7 repelling beads joined by 12 springs into a wheel with 6 spokes

Classical beads a to g move in three dimensions. Each of the springs ab, ac, ag, bc, bd, be, bf, bg, cd, de, ef, fg has the energy r²/2, and each of the 21 pairs of beads adds 1/r², r being their distance. Springs can cross. Enclose the lowest energy E₀.

Bounds are rounded outwards (lower ones down, upper ones up), the best c down, and energies in other dimensions up. Gaps come from the printed bounds.

For any w > 0, 1/r² ≥ m(w) − wr²/2 with m = √(2w), and equality at w = 2/r⁴. Giving each pair a weight w leaves Σ m(w) plus a quadratic form in the positions, with the matrix Ω = L − L(w), where L is the springs' graph Laplacian and L(w) that of the weights. So Ω ⪰ 0 proves E₀ ≥ Σ m(w).

Equal weights. The degrees are 3, 6, 3, 3, 3, 3, 3, and det(λ − L) = λ(λ − 2)²(λ − 4)²(λ − 5)(λ − 7). Its lowest nonzero root, 2, must cover the eigenvalue 7w of L(w), so w = 0.2857 (rounded down) and E₀ ≥ 15.87.

Paths. There are 12, 9 pairs at graph distances D = 1, 2. Try w = c/D⁴. By Cauchy–Schwarz a pair's r² is at most D times the sum of r² along a shortest path, so it loads each spring there by c/D³, shared equally among such paths. The loads, divided by c, are
ab bc bd be bf bg: 1 + 2/8 = 1.25
ac ag cd de ef fg: 1 + 1/8 = 1.125
Loads up to 1 keep Ω ⪰ 0, so c ≈ 0.8000. The unrounded c gives m ≈ 1.2649, 0.3162 and E₀ ≥ 18.02. Testing Ω directly allows c = 0.8648, for 18.740.

Free weights. E is convex in the Gram matrix of the beads, so its minimum in 6 dimensions is easy to find, and its unrounded distances give the best w, here rounded down.
pairs | D | r | w | m
ab ac ag bc bd be bf bg cd de ef fg | 1 | 1.252 | 0.813 | 1.27515
ad af ce cg df eg | 2 | 2.169 | 0.0903 | 0.42497
ae cf dg | 2 | 2.504 | 0.0508 | 0.31875
Ω has the diagonal 0.33, 1.122, 0.33, 0.33, 0.33, 0.33, 0.33, and exact elimination finds only the positive pivots 0.330, 1.02, 0.139, 0.07, 0.006, 0.004. So E₀ ≥ 18.8078. Weights of 14 digits (<0.01 s) give 18.814887, and with the best of 150 descents in 3D,
18.814887 ≤ E₀ ≤ 18.814888.

Relative to the upper bound, the gap is 16% with equal weights, 4.2% with paths, 0.40% with the best c and under 0.0001% with free weights. The relaxed optimum spans 2 dimensions (numerically), with Σx² = 4.70, 4.70 along its principal axes. In a ground state the form ½ Σ Ω_ij x_i·x_j of the 14-digit weights can't exceed their gap, 1×10⁻⁶. Past its lowest 3, the eigenvalues of that Ω exceed 0.47, so the squared distances from a plane sum to at most 5×10⁻⁶. In 1D the best found is 29.716.